Density-matrix bounds for methyl isocyanate (CH₃NCO) as the C1–N bond stretches, (8e, 8o)

The model geometry is Cs, with these bond lengths in Å: C1–N 1.41; C2–N 1.19; C2–O 1.16; C1–H1, C1–H3 1.09; C1–H2 1.09. Angles: C2–N–C1 148°, O–C2–N 169°, H2–C1–N 108°, H1–C1–N 111°. Dihedrals: H1–C1–N–C2 −61°, O–C2–N–C1 180°, C2–N–C1–H2 180°. From there C1–N is set to r = 1.41, 1.7, 2, 2.4, 2.8 and 3.5 Å, the pieces moving rigidly. At each point H is the Coulomb Hamiltonian of 8 electrons in the 8 natural orbitals of a ¹A′ CASSCF/cc-pVDZ solution, with 11 inner orbitals (9 a′, 2 a″) kept full. This finite model is defined by its integrals in double precision, and its lower bounds say nothing about the continuum.

Orbitals at 1.41 Å (Cs labels; main atomic weights):
1 (a′): σ(C1–N, C1–H2); C1 2p 33%, H2 1s 20%, N 2p 20%
2 (a′): σ(C1–N, C1–H2); C1 2p 47%, H2 1s 21%, N 2p 20%
3 (a″): π(C2–N); N 2p 72%, C2 2p 17%
4 (a′): mixed; N 2p 67%, C2 2p 14%
5 (a′): π*(C2–N, C2–O); C2 2p 45%, N 2p 22%, non-valence 15%
6 (a″): π*(C2–N, C2–O); C2 2p 49%, N 2p 24%, non-valence 15%
7 (a′): σ*(C1–N, C1–H2); H2 1s 34%, C1 2s 24%, C1 2p 22%
8 (a′): σ*(C1–N, C1–H2); C1 2p 49%, H2 1s 20%

E(r) is H's lowest singlet eigenvalue, in millihartree (mEh) from −206.803 hartree. The correlation energy will mean its depth below the restricted Hartree–Fock solution of H that is reached from Φ, the closed-shell determinant of these orbitals with most weight in that state. How do the lower bounds hold up along this path, and do MP2 or coupled cluster fall below them?

Energy bounds are rounded outwards (lower ones down, upper ones up), and MP2, CCSD and CCSD(T) energies towards E. The bounds' gaps, and the percentages that follow, come from the printed numbers.

⟨H⟩ is linear in the one- and two-electron density matrices (the moments), so its minimum under conditions that every state obeys is a lower bound, here certified in interval arithmetic. The minimizing moments are called the optimum. With annihilators a, occupations n = a†a and their total N, ⟨B†B⟩ ≥ 0 for any linear combination B of monomials aa (D), a†a† (Q) or a†a (G). For aaa (T1) or a†aa (T2), the three-electron terms cancel in ⟨B†B + BB†⟩ ≥ 0. The moments are spin-invariant, and obey the sum rules ⟨X(N − 8)⟩ = ⟨XS_z⟩ = 0 for X = 1 or a†a.

Full CI gives the trial state Ψ (¹A′), which is numerically exact, so the gaps below are the lower bounds' own slack.
r | natural occupations | weight of Φ | correlation energy | E ≤
1.41 Å | 1.98 1.98 1.96 1.96 0.04 0.04 0.02 0.02 | 0.95 | 106 | −106.025
1.7 Å | 1.98 1.97 1.96 1.96 0.04 0.04 0.03 0.02 | 0.94 | 115 | −83.818
2 Å | 1.98 1.96 1.96 1.94 0.06 0.04 0.04 0.02 | 0.92 | 124 | −31.165
2.4 Å | 1.98 1.96 1.96 1.87 0.13 0.04 0.04 0.02 | 0.89 | 135 | 30.681
2.8 Å | 1.98 1.98 1.96 1.38 0.62 0.04 0.02 0.02 | 0.66 | 184 | 54.492
3.5 Å | 1.98 1.98 1.96 1.11 0.89 0.04 0.02 0.02 | 0.53 | 237 | 55.288

Lower bounds, with each gap as a share of the correlation energy:
r | DQ | DQG | DQG+T1 | DQG+T1+T2
1.41 Å | −567 (435%) | −113.91 (7.4%) | −108.67 (2.5%) | −106.461 (0.41%)
1.7 Å | −749 (578%) | −92.23 (7.3%) | −86.83 (2.6%) | −84.352 (0.46%)
2 Å | −893 (695%) | −40.83 (7.8%) | −34.63 (2.8%) | −31.783 (0.50%)
2.4 Å | −1020 (778%) | 17.73 (9.6%) | 26.85 (2.8%) | 30.033 (0.48%)
2.8 Å | −1050 (600%) | 47.36 (3.9%) | 53.036 (0.79%) | 54.238 (0.14%)
3.5 Å | −1180 (521%) | 50.22 (2.1%) | 54.392 (0.38%) | 55.120 (0.071%)
mean seconds | 0.1 | 0.2 | 0.6 | 4.6

Next is the DQG optimum, uncertified. An eigenvalue is the least value of a condition's mean square over B with coefficients of norm 1 (– if above −10⁻⁵).
r | DQG gap | largest difference from Ψ's occupations | T1 eigenvalue | T2 eigenvalue | gap closed by T1
1.41 Å | 7.885 | 0.0042 | −0.0057 | −0.0088 | 66%
1.7 Å | 8.412 | 0.0053 | −0.0071 | −0.010 | 64%
2 Å | 9.665 | 0.011 | −0.0086 | −0.013 | 64%
2.4 Å | 12.951 | 0.027 | −0.011 | −0.016 | 70%
2.8 Å | 7.132 | 0.026 | −0.012 | −0.016 | 80%
3.5 Å | 5.068 | 0.029 | −0.011 | −0.013 | 82%

At 1.41 Å, Ψ has the leading weights |22220000⟩ 0.946, |22111100⟩ 0.013, |22202000⟩ 0.0094 (digits are occupations of that point's natural orbitals, in order). The DQG optimum violates T1, for example on orbitals 3 [π(C2–N)], 4 [mixed] and 5, 6 [π*(C2–N, C2–O)]. Take B₁ = a₅↓a₅↑a₃↑ and B₂ = a₆↑a₅↑a₄↓ (braces are anticommutators).
rounded mean of | Ψ | DQG
{B₁†, B₁} = n₃↑n₅↑n₅↓ + (1−n₃↑)(1−n₅↑)(1−n₅↓) = 1 − n₃↑ − n₅↑ − n₅↓ + n₃↑n₅↑ + n₃↑n₅↓ + n₅↑n₅↓ | 0.0206 | 0.0225
{B₂†, B₂} = n₄↓n₅↑n₆↑ + (1−n₄↓)(1−n₅↑)(1−n₆↑) | 0.0062 | 0.0049
{B₁†, B₂} = [n₅↑ + (1−n₅↑)]a†₃↑a†₅↓a₆↑a₄↓ = a†₃↑a†₅↓a₆↑a₄↓ | −0.0102 | −0.0117
In the last column the cross term's size exceeds the Cauchy–Schwarz limit √(0.0225×0.0049) = 0.0105. For B = B₁ + 2B₂, ⟨B†B + BB†⟩ = 0.0225 + 4×0.0049 − 4×0.0117 = −0.0047, against 0.0046 in Ψ. Alone, this 2×2 block gives E ≥ −113.85, closing 0.8% of the gap.

That optimum also violates T2, for example on orbitals 3 [π(C2–N)], 4 [mixed] and 5 [π*(C2–N, C2–O)]. Take B₁ = a†₃↓a₅↓a₄↑ and B₂ = a†₃↑a₅↑a₄↑.
rounded mean of | Ψ | DQG
{B₁†, B₁} = (1−n₃↓)n₄↑n₅↓ + n₃↓(1−n₄↑)(1−n₅↓) = n₃↓ − n₃↓n₄↑ − n₃↓n₅↓ + n₄↑n₅↓ | 0.0066 | 0.0051
{B₂†, B₂} = (1−n₃↑)n₄↑n₅↑ + n₃↑(1−n₄↑)(1−n₅↑) | 0.0017 | −0.0001
{B₁†, B₂} = −[n₄↑ + (1−n₄↑)]a†₃↑a†₅↓a₅↑a₃↓ = −a†₃↑a†₅↓a₅↑a₃↓ | −0.0017 | −0.0024
The last column's −0.0001 for B₂ is already impossible, and the cross term makes it worse. For B = B₁ + 2B₂, ⟨B†B + BB†⟩ = 0.0051 − 4×0.0001 − 4×0.0024 = −0.0049, against 0.0066 in Ψ. Alone, this 2×2 block gives E ≥ −113.87, closing 0.5% of the gap.

At 2.4 Å, where the DQG gap is largest in mEh, Ψ has the leading weights |22220000⟩ 0.889, |22202000⟩ 0.056, |21120110⟩ 0.011. The DQG optimum violates T1, for example on orbitals 1 [σ(C1–H2)], 5 [σ*(C1–N)] and 8 [σ*(C1–H2)]. For B = a₈↑a₅↑a₁↑, {B†, B} = n₁↑n₅↑n₈↑ + (1−n₁↑)(1−n₅↑)(1−n₈↑) = 1 − n₁↑ − n₅↑ − n₈↑ + n₁↑n₅↑ + n₁↑n₈↑ + n₅↑n₈↑ has the rounded mean 0.000 in Ψ, but −0.007 in that optimum. Alone, this inequality gives E ≥ 19.50, closing 14% of the gap.

That optimum also violates T2, for example on orbitals 1 [σ(C1–H2)], 4 [σ(C1–N)] and 8 [σ*(C1–H2)]. For B = a†₄↓a₈↑a₁↑, {B†, B} = n₁↑(1−n₄↓)n₈↑ + (1−n₁↑)n₄↓(1−n₈↑) = n₄↓ − n₁↑n₄↓ + n₁↑n₈↑ − n₄↓n₈↑ has the mean 0.001 in Ψ, but −0.005 in that optimum. Alone, this inequality gives E ≥ 18.59, closing 6.6% of the gap.

At 3.5 Å, Ψ has the leading weights |22220000⟩ 0.532, |22202000⟩ 0.429, |22020200⟩ 0.0077. The DQG optimum violates T1, for example on orbitals 2 [σ(C1–H2)], 5 [σ*(C1–N)] and 7 [σ*(C1–H2)]. For B = a₇↑a₅↑a₂↑, {B†, B} = n₂↑n₅↑n₇↑ + (1−n₂↑)(1−n₅↑)(1−n₇↑) = 1 − n₂↑ − n₅↑ − n₇↑ + n₂↑n₅↑ + n₂↑n₇↑ + n₅↑n₇↑ has the rounded mean 0.000 in Ψ, but −0.004 in that optimum. Alone, this inequality, the better of two tried, gives E ≥ 50.32, closing 2.0% of the gap.

MP2, CCSD (iterated from the CISD amplitudes) and CCSD(T) are floating-point values for the same H, on the restricted Hartree–Fock solution that Φ relaxes to. A value below a lower bound is marked with the first rung that shows it. Unmarked values lie above E.
r | HOMO–LUMO gap (hartree) | MP2 | CCSD | CCSD(T)
1.41 Å | 0.94 | −91.7 | −105.23 | −105.51
1.7 Å | 0.87 | −68.1 | −82.84 | −83.15
2 Å | 0.67 | −13.7 | −29.85 | −30.32
2.4 Å | 0.46 | 55.0 | 32.9 | 31.68
2.8 Å | 0.26 | 121.9 | 56.29 | 52.55 < DQG+T1
3.5 Å | 0.17 | 130.7 | 56.40 | 48.5 < DQG
CCSD(T) is below this H's exact energy at 2.8 Å and 3.5 Å, at 3.5 Å by at least 55.120 − 48.5 = 6.62 mEh (2.8% of the correlation energy).

One point's lower bound and another's upper bound enclose E(3.5 Å) − E(1.41 Å), which the trial energies put at 161.313.
conditions | at least | at most | width over that
DQG | 50.22 − (−106.025) = 156.245 | 55.288 − (−113.91) = 169.198 | 8.0%
DQG+T1 | 54.392 − (−106.025) = 160.417 | 55.288 − (−108.67) = 163.958 | 2.2%
DQG+T1+T2 | 55.120 − (−106.025) = 161.145 | 55.288 − (−106.461) = 161.749 | 0.37%
DQG proves that 1.41 Å is the lowest of these points in this orbital space, whereas DQ cannot rule out 1.7 Å, 2 Å, 2.4 Å, 2.8 Å or 3.5 Å.